Free energy of the spin-½ XYZ model on the square-centred square–octagon lattice with two types of bond at T = 10

The infinite square-centred square–octagon lattice has sites A to E in each cell (x,y). With a bare letter meaning cell 0, the bonds of type 1 are the translates of A–B, A–C, A–D, B–C, B–E, C–D, C–E and D–E; those of type 2 are the translates of A–E(0,−1) and B–D(−1,0). Each site has Pauli matrices X, Y, Z, and H is the sum of XᵢXⱼ + 2 YᵢYⱼ + 3 ZᵢZⱼ over bonds of type 1 and −(1/2) XᵢXⱼ − YᵢYⱼ − (3/2) ZᵢZⱼ over bonds of type 2. Bound f = −T ln tr e^(−H/T) per site.

Bounds are rounded outwards (lower ones down, upper ones up). Gaps and their scale Δ come from the printed numbers, and Δ is rounded up.

Cover the lattice with copies of a tile of N sites. The product of their Gibbs states gives Nf ≤ −T ln tr e^(−H_tile/T) + ⟨cut bonds⟩ (Gibbs–Bogoliubov). For a lower bound, put bonds related by H's symmetries in one class, and divide each coupling in the tile by the share of its class that the tiles keep. H is then the mean of that tiling's symmetric images, and as f is concave in H, Nf is at least the scaled tile's free energy.

The tile 1 = A, 2 = B, 3 = C, 4 = D, 5 = E has the trace 2e^(1.65) + 2e^(1.63) + 2e^(0.84) + 4e^(0.82) + 2e^(0.57) + … ≈ 51.196, and the cut bonds average zero, so f ≤ −7.8713. It lacks a class of bond, and so gives no lower bound.

These are the bounds from the tiles found to keep the most squared coupling, with times that leave out that search.
N | bonds kept | f ≥ | f ≤ | time
5 | 8 of 10 | – | −7.8713 | <0.01 s
10 | 17 of 20 | −8.0780 | −7.8862 | 0.5 s

Now order the sites by y, then x, then letter. Give each a shield, a few earlier sites, and let h be its bonds to earlier sites. By strong subadditivity, f is at least the mean over sites of ⟨h⟩ − T[S(site and shield) − S(shield)]. Each term alone is at least −T ln λmax(R), where R is e^(−h/T) traced over the site.
A has the earlier neighbour E(0,−1), and R = 2.034. Its shield then grows by D(−1,0), E(1,−1), E(−1,0).
B has the earlier neighbours A, D(−1,0), and R has eigenvalues 2.066, 2.128, 2.231, 2.338. Its shield then grows by E(1,−1), E(−1,0).
C has the earlier neighbours B, A, and R has eigenvalues 2.000, 2.243, 2.453, 2.579. Its shield then grows by E(1,−1), E(−1,0).
D has the earlier neighbours C, A, and R has eigenvalues 2.000, 2.243, 2.453, 2.579. Its shield then grows by B, E(1,−1).
E has the earlier neighbours D, C, B, and R has eigenvalues 2.156 (×4), 2.511 (×2), 3.134 (×2). Its shield then grows by E(−1,0).
So −2 ln(2.034 × 2.338 × 2.579 × 2.579 × 3.134) gives f ≥ −9.20. The Markov entropy decomposition instead minimizes that mean over density matrices that agree wherever their images under H's symmetries overlap, with shields grown to k sites. Its gap to the best tiling's f ≤ −7.8862 is given relative to Δ = 1.02, the most that the best lower bound lets f lie below −T ln 2.
k | unknown averages | f ≥ | gap/Δ | time
1 | 30 | −8.0562 | 17% | 0.2 s
2 | 33 | −8.0297 | 14% | 0.2 s
3 | 111 | −7.9508 | 6.3% | 0.2 s
4 | 477 | −7.9449 | 5.8% | 0.8 s

These are some uncertified averages in the density matrices that attain those bounds.
average | k = 1 | k = 2 | k = 4
⟨XX⟩ on A, B | −0.129 | −0.135 | −0.131
⟨YY⟩ on A, B | −0.200 | −0.203 | −0.188
⟨ZZ⟩ on A, B | −0.317 | −0.314 | −0.265
⟨XX⟩ on A, C | −0.102 | −0.101 | −0.103
⟨YY⟩ on A, C | −0.136 | −0.136 | −0.137
⟨ZZ⟩ on A, C | −0.159 | −0.160 | −0.165
⟨XX⟩ on A, E(0,−1) | 0.027 | 0.028 | 0.034
⟨YY⟩ on A, E(0,−1) | 0.111 | 0.080 | 0.090
⟨ZZ⟩ on A, E(0,−1) | 0.224 | 0.173 | 0.142

For comparison, the high-temperature series −T ln 2 − (119/10)T⁻¹ + (39/2)T⁻² + (3041/240)T⁻³ is no bound. It is set beside the bounds on f here.
T | k = 3 ≥ | tiles ≤ | series
40 | −28.012 | −27.998 | −28.011
20 | −14.413 | −14.384 | −14.408
10 | −7.951 | −7.886 | −7.914
5 | −5.227 | −5.068 | −4.964
5/2 | −4.373 | −4.036 | −2.562